The one-dimensional soft-Coulomb model of [He–H–He]⁺

Four electrons on a continuous line repel by w(r) = 1/√(r² + 1), in atomic units. Fixed nuclei of charges 2, 1 and 2 at x = −2, 0.5 and 2 attract each with v(x) = −2/√((x + 2)² + 1) − 1/√((x − 0.5)² + 1) − 2/√((x − 2)² + 1). E is the lowest singlet, and E′ the second singlet. Nuclear repulsion is not included.

Bounds, including those on v and orbital energies, are rounded outwards (lower ones down, upper ones up). Gaps come from the printed numbers.

Cutting the line at ±14 with Neumann conditions can only lower E, and v ≥ −0.365 outside. With one, two, three or four electrons out there, their repulsion dropped and the rest bounded as below, the energy is at least −6.455 − 0.365 = −6.820, −4.886 − 2 × 0.365 = −5.616, −2.730 − 3 × 0.365 = −3.825 or −4 × 0.365 = −1.460. So a lower bound for |x| < 14 holds on the whole line, up to −6.820.

At the nuclei, v(−2) = −2 − 1/√7.25 − 2/√17 = −2.856, v(0.5) = −2/√7.25 − 1 − 2/√3.25 = −2.852 and v(2) = −2/√17 − 1/√3.25 − 2 = −3.040. Inside the cuts, orbitals 1 to 5 have energies of at least −2.730, −2.414, −1.947, −1.456, −1.112. Dropping w gives E ≥ −2 × 2.730 − 2 × 2.414 = −10.288.

A preliminary trial state gives E ≤ −7.49. Bazley's inequality w ≥ P[P(w + c)⁻¹P]⁻¹P − c holds for any projection P and shift c > 0. If P keeps the orbital products with energy under the cutoff −7.49 + 6c, all others stay at or above −7.49, and a finite matrix gives the bound. Projected singly, the pairs in the orbitals (1,1,2,2), even or odd under exchange, would trade means for harmonic means:
pair | number | ⟨w⟩ | 1/⟨1/(w + 0.02)⟩ − 0.02
(1,1) even | 1 | 0.677 | 0.582
(1,2) odd | 3 | 0.478 − 0.111 ≈ 0.367 | 0.327
(1,2) even | 1 | 0.478 + 0.111 ≈ 0.589 | 0.471
(2,2) even | 1 | 0.597 | 0.447
First order is about −10.288 + 0.677 + 3 × 0.367 + 0.589 + 0.597 ≈ −7.324. The cutoff −7.37 keeps 82 singlets and gives −7.515. The best trial state's main configurations in the first eight orbitals have these uncertified weights.
orbitals | energy | in that matrix's lowest state | in the best trial state
(1,1,2,2) | −2 × 2.730 − 2 × 2.414 = −10.288 | 0.8282 | 0.8243
(1,2,2,3) | −2.730 − 2 × 2.414 − 1.947 = −9.505 | 0.0775 | 0.0759
(1,1,2,4) | −2 × 2.730 − 2.414 − 1.456 = −9.330 | 0.0571 | 0.0591
(1,1,2,3) | −2 × 2.730 − 2.414 − 1.947 = −9.821 | 0.0201 | 0.0196
(1,1,3,3) | −2 × 2.730 − 2 × 1.947 = −9.354 | 0.0033 | 0.0038
(1,2,2,5) | −2.730 − 2 × 2.414 − 1.112 = −8.670 | 0.0033 | 0.0038
(1,2,2,4) | −2.730 − 2 × 2.414 − 1.456 = −9.014 | 0.0023 | 0.0026
all others | – | 0.0082 | 0.0109

Rayleigh–Ritz with walls at ±14 gives upper bounds, and gaps are relative to w's effect, 2.79.
c | cutoff | Neumann states | lower | upper | gap | time
0.02 | −7.37 | 82 | −7.515 | −7.494 | 0.75% | 70 ms
0.15 | −6.59 | 203 | −7.5050 | −7.4966 | 0.30% | 0.10 s
0.3 | −5.69 | 532 | −7.5013 | −7.4974 | 0.14% | 0.24 s
0.5 | −4.49 | 1517 | −7.4994 | −7.4977 | 0.061% | 1.4 s
So −7.4994 ≤ E ≤ −7.4977. Removing electrons in turn (the least spin is lowest, by Lieb–Mattis) leaves [He–H–He]²⁺ in [−6.45369, −6.45280], costing 1.04401 to 1.04660, then [He–H–He]³⁺ in [−4.88574, −4.88573], costing 1.56706 to 1.56796, then [He–H–He]⁴⁺ in [−2.73000, −2.72999], costing 2.15573 to 2.15575.

The same method encloses the other state.
state | bound without w (inside the cuts) | main orbitals and weight | lower | upper | minus E
second singlet | −9.821 | (1,1,2,3), 65% | −7.0049 | −7.0015 | [0.4928, 0.4979]

Moving the three nuclei gives:
spacings | nuclear repulsion | that plus E | E′ − E
1.5, 0.5 | 2w(0.5) + 2w(1.5) + 4w(2) = 4.6871 | [−4.0319, −4.0263] | [0.5500, 0.5606]
2, 1 | 2w(1) + 2w(2) + 4w(3) = 3.5736 | [−4.4998, −4.4953] | [0.5443, 0.5527]
2.5, 1.5 | 2w(1.5) + 2w(2.5) + 4w(4) = 2.82232 | [−4.6771, −4.6753] | [0.4928, 0.4979]
3, 2 | 2w(2) + 2w(3) + 4w(5) = 2.3113 | [−4.7149, −4.7089] | [0.4157, 0.4273]
4, 3 | 2w(3) + 2w(4) + 4w(7) = 1.6832 | [−4.6484, −4.6420] | [0.2651, 0.2789]
So along this path the total has a local minimum between (2.5, 1.5) and (4, 3).